A ring of 20 squares around 1/4 of a flux quantum

· A B · · ·
C D E F G H
I ○ ○ ○ J K
L M N O P Q
· R S T · ·

A flux f = 1/4 threads the hole ○, and the lettered unit squares are field-free, with Neumann walls. Bound the lowest eigenvalue λ₁ of the continuum magnetic Laplacian.

Bounds, including those on the difference between two levels, are rounded outwards (lower ones down, upper ones up). Gaps and that difference come from the printed bounds.

For an upper bound, let ψ have constant modulus, and let its phase change only across the strips from the hole to the outside: F and I of length 1; AD, BE, JK, MR, NS and OT of length 2. They add like resistors, to Σ1/length = 5, so λ₁ ≤ (π/2)²/(20×5) ≤ 0.0247.

From below, split ψ into its means on the squares and a remainder, which costs at least π². That gives 1/λ₁ ≤ 1/a + 1/π², where a is the lowest level of the squares' graph Laplacian, with the phase π/2 on LM. Less 0.0117, that matrix has these Gaussian pivots:

square | neighbours | diagonal | pivot
A | B D | 1.9883 | 1.988
B | A E | 1.9883 | 1.485
C | D I | 1.9883 | 1.988
D | A C E | 2.9883 | 1.812
E | B D F | 2.9883 | 1.326
F | E G | 1.9883 | 1.234
G | F H J | 2.9883 | 2.178
H | G K | 1.9883 | 1.529
I | C L | 1.9883 | 1.147
J | G K P | 2.9883 | 2.375
K | H J Q | 2.9883 | 1.610
L | I M | 1.9883 | 1.101
M | L N R | 2.9883 | 2.080
N | M O S | 2.9883 | 2.508
O | N P T | 2.9883 | 2.590
P | J O Q | 2.9883 | 1.981
Q | K P | 1.9883 | 0.436
R | M S | 1.9883 | 1.379
S | N R T | 2.9883 | 1.365
T | O S | 1.9883 | 0.00011

All 20 are positive, so a > 0.0117 and λ₁ ≥ 0.0116. On Crouzeix–Raviart triangles of diameter h:

h | edges | Liu's bound | linear Ritz | gap/Ritz | time
1 | 135 | 0.0129 | 0.0165 | 22% | 20 ms
1/2 | 510 | 0.0138 | 0.0153 | 9.8% | 30 ms
1/4 | 1980 | 0.01423 | 0.01480 | 3.9% | 60 ms
1/8 | 7800 | 0.01439 | 0.01462 | 1.6% | 0.2 s

Given Liu's bound on a higher level, Lehmann–Goerisch with quartic elements encloses two.

f | graph bound | given | λ₁ | λ₂ | strips' bound
1/10 | 0.00188 | λ₃ ≥ 0.259 | 0.002340 to 0.002341 | 0.1798 to 0.1799 | π²/2500 ≤ 0.00395
1/5 | 0.00751 | λ₃ ≥ 0.294 | 0.009319 to 0.009320 | 0.1459 to 0.1460 | π²/625 ≤ 0.0158
1/4 | 0.0116 | λ₃ ≥ 0.311 | 0.01450 to 0.01451 | 0.1296 to 0.1298 | π²/400 ≤ 0.0247
3/10 | 0.0166 | λ₃ ≥ 0.327 | 0.02077 to 0.02078 | 0.1142 to 0.1143 | 9π²/2500 ≤ 0.0356
2/5 | 0.0288 | λ₃ ≥ 0.351 | 0.03607 to 0.03608 | 0.08648 to 0.08649 | 4π²/625 ≤ 0.0632
9/20 | 0.0351 | λ₃ ≥ 0.358 | 0.04414 to 0.04415 | 0.07527 to 0.07528 | 81π²/10000 ≤ 0.0800
1/2 | 0.0385 | λ₃ ≥ 0.36 | 0.04866 to 0.04868 | 0.06970 to 0.06971 | π²/100 ≤ 0.0987

At f = 1/2 they avoid crossing by 0.0210 to 0.0211, and the lower quartic state has these probabilities, in percent and uncertified:

   ·  0.8  1.4    ·    ·    ·
<0.1  0.5  1.7  4.1  6.8  8.1
 0.7    ○    ○    ○  8.0  8.6
 2.5  4.6  6.6  7.8  8.6  9.0
   ·  5.7  6.8  7.7    ·    ·